Zero-energy scattering off a soft barrier

(a) In three dimensions H = −∇² + V (ħ²/2m = 1), with V = 12 − 24r + 12r² for r < 1 and V = 0 beyond. The regular zero-energy solution with ℓ = 0 has the radial part 1 − a/r outside. Enclose a.
(b) The regular zero-energy solution with ℓ = 2 has the radial part r²(1 − a/r⁵) outside. The rest is as in (a).

Bounds are rounded outwards (lower ones down, upper ones up). Gaps and percentages come from the rounded numbers as printed.

(a) Write that part as f. Then f + Kf = 1, where K takes each rⁿ in Vf to (n + 3 − rⁿ⁺²)/((n + 2)(n + 3)). K is positive for the product (f, g) = ∫Vfg r²dr, and a = (1, (1 + K)⁻¹1). The Born terms are mₖ = (1, Kᵏ1).

m₀ = (1, 1) = 4 − 6 + 12/5 = 2/5. As K ≥ 0, a ≤ 2/5 = 0.4.

K1 = 1 − 2r² + 2r³ − 3r⁴/5, so m₁ = (1, K1) = 4 − 6 − 12/5 + 12 − 396/35 + 24/5 − 4/5 = 2/7. Schwinger's a ≥ 2(1, g) − (g, (1 + K)g) with constant g gives a ≥ m₀²/(m₀ + m₁) = (2/5)²/(24/35) = 7/30 > 0.2333333.

m₂ = (K1, K1) = 4 − 6 − 36/5 + 24 − 552/35 − 72/5 + 168/5 − 696/25 + 3468/275 − 78/25 + 108/325 = 212/1001. The same step on m₀ − a = (1, K(1 + K)⁻¹1) gives a ≤ m₀ − m₁²/(m₁ + m₂) = 2/5 − (2/7)²/(498/1001) = 2056/8715 < 0.2359151.

K²1 = 11/14 − 2r² + 2r³ + 3r⁴/5 − 12r⁵/5 + 66r⁶/35 − 24r⁷/35 + r⁸/10, so m₃ = (K1, K²1) = 22/7 − 33/7 − 234/35 + 150/7 − 2766/245 − 792/35 + 1438/35 − 3792/175 − 23466/1925 + 709/25 − 114/5 + 54/5 − 558/175 + 96/175 − 18/425 = 7226/45815. With g spanned by 1 and K1, the matrix of 1 + K is M = [[24/35, 498/1001], [498/1001, 220078/595595]], and b = (m₀, m₁) gives a ≥ b·M⁻¹b = 7/30 + (−9/2002)²/(1457983/170340170) > 0.2356944.

So 0.2356944 ≤ a ≤ 0.2359151, a gap of 0.094% of a itself. Numerically (uncertified) a ≈ 0.23569751. On the same scale the lower bounds 0.2333333 and 0.2356944 miss it by 1.0% and 0.0013%, and the upper bounds 0.4000000 and 0.2359151 by 70% and 0.092%. The partial sums of the Born series Σ(−1)ᵏmₖ are 0.400, 0.114, 0.326 and 0.168.

(b) Write that part as r²f. Then f + Kf = 1, where K takes each rⁿ in Vf to ((n + 7)/5 − rⁿ⁺²)/((n + 2)(n + 7)). K is positive for the product (f, g) = (1/5)∫Vfg r⁶dr, and a = (1, (1 + K)⁻¹1).

m₀ = (1, 1) = 12/35 − 3/5 + 4/15 = 1/105. As K ≥ 0, a ≤ 1/105 < 0.0095239.

K1 = 1/5 − 6r²/7 + r³ − r⁴/3, so m₁ = (1, K1) = 12/175 − 3/25 − 92/525 + 114/175 − 268/385 + 1/3 − 4/65 = 34/75075. Schwinger's a ≥ 2(1, g) − (g, (1 + K)g) with constant g gives a ≥ m₀²/(m₀ + m₁) = (1/105)²/(107/10725) = 143/15729 > 0.0090914.

m₂ = (K1, K1) = 12/875 − 3/125 − 212/2625 + 228/875 − 1592/13475 − 74/147 + 16468/15925 − 232/245 + 152/315 − 2/15 + 4/255 = 31/1072071. The same step on m₀ − a = (1, K(1 + K)⁻¹1) gives a ≤ m₀ − m₁²/(m₁ + m₂) = 1/105 − (34/75075)²/(12913/26801775) < 0.0090982.

So 0.0090914 ≤ a ≤ 0.0090982, a gap of 0.075% of a itself. Numerically (uncertified) a ≈ 0.00909795. On the same scale the lower bound misses it by 0.072%, and the upper bounds 0.0095239 and 0.0090982 by 4.7% and 0.0027%. The partial sums of the Born series Σ(−1)ᵏmₖ are 0.00952, 0.00907 and 0.00910.